Where Temple's bound loses for ¹Σ⁺, ³Σ⁺ and ³Π in two electrons on charges 3/2, 3/2, 1/2 and 3/2 (line, R = 1.5 bohr)

Two electrons move in the continuum around fixed point charges: X(1), X(2), X(3) and X(4) lie on a line in that order, with spacing R, where R = 1.5. In atomic units Ĥ = h₁ + h₂ + 1/r₁₂, with h = −∇²/2 − (3/2)/r_X(1) − (3/2)/r_X(2) − (1/2)/r_X(3) − (3/2)/r_X(4). Energies omit the Coulomb energy among the centres, 2·(3/4)/1.5 + (9/4)/1.5 + (3/4)/3 + (9/4)/3 + (9/4)/4.5 = 4. The point group is C∞v, of whose rotations about the z axis only multiples of 45° are used to sort the states. In each of the sectors ¹Σ⁺ (totally symmetric), ³Σ⁺ and ³Π (transforming like x), the levels are E₀ ≤ E₁ ≤ …, with each multiplet counted once. How is a trial function's residual spread over kinetic energy, and what does weighting it gain?

Bounds are rounded outwards (lower ones and ρ down, upper ones up), and gaps and percentages come from the printed numbers. Gaps, w and w·m are rounded up, and shares of ‖r‖² down.

Certified lower bounds on the levels of h include −3.0395 (1σ), −2.4057 (2σ), −2.1586 (3σ), −1.5678 (1π) and −1.2192 (2π). Their sums bound the levels of Ĥ, as the repulsion is positive. Bazley's projection, 1/r₁₂ ≥ (Q r₁₂ Q)⁻¹ with Q spanned by the pairs of 38 orbitals, restores part of it:

sector | some low configurations without repulsion | Bazley's E₀ ≥ | Bazley's E₁ ≥
¹Σ⁺ | (1σ)² −6.0790, 1σ 2σ −5.4452, 1σ 3σ −5.1981 | −5.3015 | −5.0275
³Σ⁺ | 1σ 2σ −5.4452, 1σ 3σ −5.1981, 2σ 3σ −4.5643 | −5.0890 | −4.7128
³Π | 1σ 1π −4.6073, 1σ 2π −4.2587, 2σ 1π −3.9735 | −4.1580 | −3.9101

For a normalized ψ of K symmetrized correlated Gaussians, λ = ⟨Ĥ⟩ is an upper bound and r = (Ĥ − λ)ψ is the residual. If λ < ρ ≤ E₁, then (Ĥ − E₀)(Ĥ − ρ) ≥ 0, which gives Temple's E₀ ≥ λ − ‖r‖²/(ρ − λ). Even with half its kinetic energy, h is certified to stay above −4.6. So with T the electrons' kinetic energy and any s > 0, Ĥ + c ≥ (T + s)/2 for c = 9.2 + s/2. Dividing the product by Ĥ + c discounts the residual's short wavelengths, and gives the weighted bound E₀ ≥ λ − μ(ρ + c)/(ρ − λ) for a certified μ ≥ 2⟨r|(T + s)⁻¹|r⟩. Both norms are rounded up far enough to cover the rounding of λ.

Both norms come from m(t) = ⟨r|exp(−tT)|r⟩, in which kinetic energies above about 1/t are damped: ‖r‖² = m(0), and μ must be at least 2∫exp(−st)m(t)dt over t > 0. That integrand is convex, so trapezoids overestimate it, and any μ ≥ Σ w·m will do. The weight w is exp(−st) times the lengths of the intervals beside t, with 2/s for the unbounded one. Each sector's first table has m for several bases, and that sum for the largest, all rounded up. Its second compares some smaller bases' gaps with their error, estimated by the height δ of their λ above the best one.

¹Σ⁺ has ρ = −5.028, s = 2 and c = 10.2:

t | m, K = 16 | m, K = 64 | m, K = 256 | w | w·m
0 | 1.89 | 0.485 | 0.0719 | 2.00×10⁻⁵ | 1.44×10⁻⁶
2×10⁻⁵ | not computed | not computed | 0.00902 | 0.000100 | 9.02×10⁻⁷
0.0001 | not computed | 0.182 | 0.00309 | 0.000480 | 1.49×10⁻⁶
0.0005 | not computed | 0.0719 | 0.000918 | 0.00190 | 1.75×10⁻⁶
0.002 | 0.722 | 0.0283 | 0.000307 | 0.00947 | 2.91×10⁻⁶
0.01 | 0.243 | 0.00828 | 8.03×10⁻⁵ | 0.0471 | 3.79×10⁻⁶
0.05 | 0.0520 | 0.00187 | 1.68×10⁻⁵ | 0.172 | 2.89×10⁻⁶
0.2 | 0.00917 | 0.000319 | 2.37×10⁻⁶ | 0.637 | 1.51×10⁻⁶
1 | 0.000751 | 2.18×10⁻⁵ | 1.12×10⁻⁷ | 0.244 | 2.74×10⁻⁸

The sum is at most 1.68×10⁻⁵. With μ = 1.68×10⁻⁵ and λ = −5.272025 the gap is 1.68×10⁻⁵·5.172/0.244025 ≤ 0.000357, against Temple's 0.0719/0.244025 ≤ 0.295. So E₀ ∈ [−5.272382, −5.272025].

K | λ | δ | ‖r‖² | μ | Temple gap/δ | weighted gap/δ
2 | −5.036 | 0.236 | 3.16 | 0.313 | 1674 | 857
4 | −5.159 | 0.113 | 2.60 | 0.141 | 176 | 49
8 | −5.222 | 0.0500 | 2.22 | 0.0759 | 229 | 40
16 | −5.253 | 0.0190 | 1.89 | 0.0374 | 442 | 45

³Σ⁺ has ρ = −4.713, s = 2 and c = 10.2:

t | m, K = 16 | m, K = 64 | m, K = 256 | w | w·m
0 | 1.74 | 0.419 | 0.0673 | 2.00×10⁻⁵ | 1.35×10⁻⁶
2×10⁻⁵ | not computed | not computed | 0.00425 | 0.000100 | 4.25×10⁻⁷
0.0001 | not computed | 0.128 | 0.00149 | 0.000480 | 7.16×10⁻⁷
0.0005 | not computed | 0.0480 | 0.000481 | 0.00190 | 9.14×10⁻⁷
0.002 | 0.561 | 0.0187 | 0.000176 | 0.00947 | 1.67×10⁻⁶
0.01 | 0.175 | 0.00533 | 5.27×10⁻⁵ | 0.0471 | 2.49×10⁻⁶
0.05 | 0.0392 | 0.00122 | 1.21×10⁻⁵ | 0.172 | 2.09×10⁻⁶
0.2 | 0.00760 | 0.000189 | 1.84×10⁻⁶ | 0.637 | 1.18×10⁻⁶
1 | 0.000586 | 1.08×10⁻⁵ | 1.11×10⁻⁷ | 0.244 | 2.71×10⁻⁸

The sum is at most 1.09×10⁻⁵. With μ = 1.09×10⁻⁵ and λ = −5.084948 the gap is 1.09×10⁻⁵·5.487/0.371948 ≤ 0.000161, against Temple's 0.0673/0.371948 ≤ 0.181. So E₀ ∈ [−5.085109, −5.084948].

K | λ | δ | ‖r‖² | μ | Temple gap/δ | weighted gap/δ
2 | −4.789 | 0.296 | 3.08 | 0.371 | 137 | 90
4 | −4.970 | 0.115 | 3.17 | 0.173 | 107 | 32
8 | −5.037 | 0.0479 | 2.44 | 0.0814 | 157 | 29
16 | −5.071 | 0.0139 | 1.74 | 0.0290 | 350 | 32
32 | −5.0819 | 0.00305 | 0.815 | 0.00658 | 724 | 32

³Π has ρ = −3.911, s = 2 and c = 10.2 (its Gaussians also reach ³Φ, which Bazley's bound puts above −3.6745):

t | m, K = 16 | m, K = 64 | m, K = 256 | w | w·m
0 | 0.785 | 0.253 | 0.0477 | 0.000100 | 4.77×10⁻⁶
0.0001 | not computed | 0.0817 | 0.00242 | 0.000500 | 1.21×10⁻⁶
0.0005 | not computed | 0.0266 | 0.000925 | 0.00190 | 1.76×10⁻⁶
0.002 | 0.204 | 0.0110 | 0.000419 | 0.00947 | 3.97×10⁻⁶
0.01 | 0.0768 | 0.00398 | 0.000164 | 0.0471 | 7.73×10⁻⁶
0.05 | 0.0263 | 0.00116 | 5.14×10⁻⁵ | 0.172 | 8.85×10⁻⁶
0.2 | 0.00548 | 0.000223 | 1.07×10⁻⁵ | 0.637 | 6.82×10⁻⁶
1 | 0.000506 | 1.33×10⁻⁵ | 6.96×10⁻⁷ | 0.244 | 1.70×10⁻⁷

The sum is at most 3.53×10⁻⁵. With μ = 3.53×10⁻⁵ and λ = −4.151729 the gap is 3.53×10⁻⁵·6.289/0.240729 ≤ 0.000923, against Temple's 0.0477/0.240729 ≤ 0.199. So E₀ ∈ [−4.152652, −4.151729].

K | λ | δ | ‖r‖² | μ | Temple gap/δ | weighted gap/δ
2 | −3.984 | 0.168 | 1.70 | 0.184 | 139 | 94
4 | −4.077 | 0.0747 | 1.62 | 0.0885 | 131 | 45
8 | −4.126 | 0.0257 | 1.12 | 0.0353 | 203 | 40
32 | −4.1498 | 0.00193 | 0.446 | 0.00393 | 968 | 54

At most 2.72 m(t) of ‖r‖² can lie at kinetic energies T < 1/t, so the rest lies higher. That share is shown for the largest basis, using a lower bound on its ‖r‖². The table also gives the factors by which the error and the two norms fall as K grows, and the enclosure's width relative to the ionization energy (the ion's ground energy, from a separate trial function, less this level's upper bound: −3.038 + 5.272 = 2.234 for ¹Σ⁺, −3.038 + 5.084 = 2.046 for ³Σ⁺, −3.038 + 4.151 = 1.113 for ³Π).

sector | share of ‖r‖² | K | δ falls by | μ by | ‖r‖² by | width | seconds for the largest basis
¹Σ⁺ | 1 − 2.72·0.00309/0.0717 ≥ 88% at T > 10000 | 4 → 16 | 5.9 | 3.8 | 1.4 | 0.016% | 35
³Σ⁺ | 1 − 2.72·0.00425/0.0671 ≥ 82% at T > 50000 | 8 → 32 | 16 | 12 | 3.0 | 0.0079% | 33
³Π | 1 − 2.72·0.00242/0.0475 ≥ 86% at T > 10000 | 4 → 32 | 39 | 23 | 3.6 | 0.083% | 57